A spin-1 Coulomb problem with Weyl spin–orbit coupling, in a Zeeman field

In effective atomic units, H = ½p² + 1.5S·p − ½S_z − 1/r, with spin-1 matrices S. Enclose E, the lowest level with J_z = L_z + S_z = 1, in the 3D continuum.

Bounds are rounded outwards (lower ones down, upper ones up), and each ε up to which W ≥ 0 is proved is rounded down. Gaps and percentages come from the printed numbers.

Without the attraction, H₀ has the lowest band ½p² − √((1.5p_x)² + (1.5p_y)² + (1.5p_z − 0.5)²). At its minimum the spin lies along the field, and the energy is E₀ = −1.5²/2 − 0.5 = −1.625.

Absorbing the coupling into a matrix gauge field costs at most (2.25 + 2.25)/2, so the diamagnetic inequality gives E ≥ −0.5 − 2.25 − 0.5 = −3.25. Giving 0.195p² to the attraction puts its lowest level in this sector, n = 1, at −0.5/0.39. Then the band of H₀ − 0.195p² starts at −1.5²/1.22 − 0.5 = −143/61. Together, E ≥ −3.6264. From above, the trial function e^(−λr) with nℓ, m, spin = 1s, 0, +1 has ⟨H⟩ = 0.5λ² − λ − 0.5, and λ = 1 gives E ≤ −1.

To prove E ≥ ε, show that H − ε has no negative eigenvalue. For a share t of the kinetic energy, write H − ε = [t(p² + λ²)/2 − 1/r] + W. The bracket is diagonal in the Sturmians, which are Coulomb functions with the common exponent λ and ⟨1/r⟩ = 1, here times i^ℓ. Its entries are tλn − 1, with n = radial nodes + ℓ + 1, so only the first few are negative. If W ≥ 0, then W ≥ WP(PWP)⁻¹PW for any projector P (Aronszajn), and with P on a few Sturmians that leaves a finite matrix. For one function φ, with w = ⟨s, Wφ⟩ on each Sturmian s, the determinant changes sign, so that one negative eigenvalue is lifted, if ⟨φ, Wφ⟩ + Σw²/(tλn − 1) < 0. Sturmians left out of a table have w = 0.

Take t = 0.32, λ = 2.2 and ε = −2.93. Then the band of H₀ − 0.16p² starts at −1.5²/1.36 − 0.5 = −293/136. That is at least ε + tλ²/2 = −2.1556, so W ≥ 0. For the single Sturmian φ with nℓ, m, spin = 1s, 0, +1,
  Wφ = [1.496/r + 0.51 + 1.5S·p − ½S_z]φ.
The table has each operator's element between s and φ at λ = 1. By scaling, w is their sum with the weights 0.51/2.2 ≈ 0.231818, 1.5 and −0.5/2.2 ≈ −0.227273, plus 1.496 for s = φ.
s (nℓ, m, spin) | overlap | S·p | S_z | w | tλn − 1 | w²/(tλn − 1)
1s, 0, +1 | 1 | 0 | 1 | 1.501 | −0.296 | −7.611
2s, 0, +1 | −√2/2 | 0 | −√2/2 | −0.003214 | 0.408 | 2.5e-5
2p, 1, 0 | 0 | −√2/2 | 0 | −1.061 | 0.408 | 2.759
2p, 0, +1 | 0 | √2/2 | 0 | 1.061 | 0.408 | 2.759
The last column and ⟨φ, Wφ⟩ = 1.501 add up to −0.59 < 0. That lifts the bracket's only negative entry, so E ≥ −2.93.

A mixture φ = Σ c·s does better, at t = 0.29, λ = 2 and ε = −2.74. Then the band of H₀ − 0.145p² starts at −1.5²/1.42 − 0.5 = −148/71. That covers ε + tλ²/2 = −2.16. With ⟨X⟩ for ⟨s, Xφ⟩ at λ = 2,
  w = ⟨s, Wφ⟩ = 1.42·n·c + 0.74⟨1⟩ + 1.5⟨S·p⟩ − 0.5⟨S_z⟩.
s (nℓ, m, spin) | c | ⟨1⟩ | ⟨S·p⟩ | ⟨S_z⟩ | w | tλn − 1 | w²/(tλn − 1)
1s, 0, +1 | 4 | 2.0000 | −1.4142 | 2.0000 | 4.0387 | −0.42 | −38.836
2s, 0, +1 | 0 | −1.4142 | 0 | −1.4142 | −0.33941 | 0.16 | 0.71999
2p, 1, 0 | 1 | 1.00000 | −2.82843 | 0 | −0.66265 | 0.16 | 2.7444
2p, 0, +1 | −1 | −1.0000 | 2.8284 | −1.0000 | 1.1626 | 0.16 | 8.4477
3s, 0, +1 | 0 | 0 | 0.81650 | 0 | 1.2248 | 0.74 | 2.0272
3p, 1, 0 | 0 | −0.50000 | 0 | 0 | −0.37000 | 0.74 | 0.18500
3p, 0, +1 | 0 | 0.50000 | 0 | 0.50000 | 0.12000 | 0.74 | 0.0195
3d, 2, −1 | 0 | 0 | −1.4142 | 0 | −2.1213 | 0.74 | 6.0810
3d, 1, 0 | 0 | 0 | 1.0000 | 0 | 1.5000 | 0.74 | 3.0405
3d, 0, +1 | 0 | 0 | −0.57735 | 0 | −0.86603 | 0.74 | 1.0135
Here Σ cw = 14.33 and the last column sums to −14.56. Their total is negative, so E ≥ −2.74.

Now P takes all Sturmians with n ≤ N. The upper bound is Rayleigh–Ritz's in the same shells, with its own λ, and both are checked in interval arithmetic.
N | functions | λ | t | lower | upper | gap/binding | seconds, given λ
1 | 1 | 2.2 | 0.32 | −2.93 | −1.0 | 2.2 | 0.009
2 | 4 | 2.1 | 0.28 | −2.69 | −2.10 | 0.69 | 0.009
3 | 10 | 2.1 | 0.246 | −2.537 | −2.426 | 0.13 | 0.01
5 | 31 | 2.1 | 0.23 | −2.4885 | −2.4816 | 0.0080 | 0.01
7 | 64 | 2.1 | 0.23 | −2.48508 | −2.48471 | 4.3e-4 | 0.01
10 | 136 | 2.1 | 0.23 | −2.4848964 | −2.4848924 | 4.7e-6 | 0.03
14 | 274 | 2.1 | 0.23 | −2.4848944899 | −2.4848944811 | 1.0e-8 | 0.08
The binding energy obeys 0.8598944811 ≤ E₀ − E ≤ 0.8598944899, and relative gaps use its lower end. The earlier lower bounds fall short of the best upper one by 89% (diamagnetic inequality), 133% (shared kinetic energy), 52% (one-function projection) and 30% (mixture).

Perturbation theory from −1/2 adds −0.5 at first order, and −2.25 (ℓ = 1) at second order. Its total, −3.250, is below the best lower bound by 89% of the binding energy.

Keeping only the lowest angular momenta, at N = 7 and the same λ, with t searched afresh:
max ℓ | its weight in ψ at N = 14 (uncertified) | lower | upper
0 | 0.4777 | −2.91 | −0.9
1 | 0.4217 | −2.68 | −2.18
2 | 0.0946 | −2.499 | −2.473
3 | 0.0057 | −2.48549 | −2.48419
4 | 2.5e-4 | −2.48509 | −2.48469

At N = 7 and λ = 2.1, a small t leaves more Sturmians with tλn < 1, and a large t makes W ≥ 0 fail sooner:
t | 1/(tλ) | W ≥ 0 is proved up to ε = | lower
0.02 | 23.8 | −1.6921 | none found
0.06 | 7.94 | −1.8292 | none found
0.1 | 4.76 | −1.9705 | −2.4867
0.23 | 2.07 | −2.4682 | −2.48508
0.46 | 1.04 | −3.5977 | −3.60

The best Ritz function's moments (uncertified), with the first trial's in brackets, are ⟨1/r⟩ ≈ 1.40 (1.00), ⟨r⟩ ≈ 1.01 (1.50), ⟨S·p⟩ ≈ −1.84 (0) and ⟨S_z⟩ ≈ 0.813 (1.00).

Other levels, bounded the same way:
sector | level | lower | upper | level − E ≥ | ≤
J_z = 0 | 1 | −2.22076 | −2.22073 | 0.26413 | 0.26417
J_z = 2 | 1 | −1.96247 | −1.96246 | 0.52242 | 0.52244
J_z = −1 | 1 | −1.94846 | −1.94845 | 0.53643 | 0.53645

Varying the Zeeman field:
Zeeman field | E₀ | binding at least | at most
0 | −1.125 | 0.99059 | 0.99060
0.25 | −1.375 | 0.91423 | 0.91425
0.5 | −1.625 | 0.85989 | 0.85990
1 | −2.125 | 0.78652 | 0.78654
2 | −3.125 | 0.70484 | 0.70486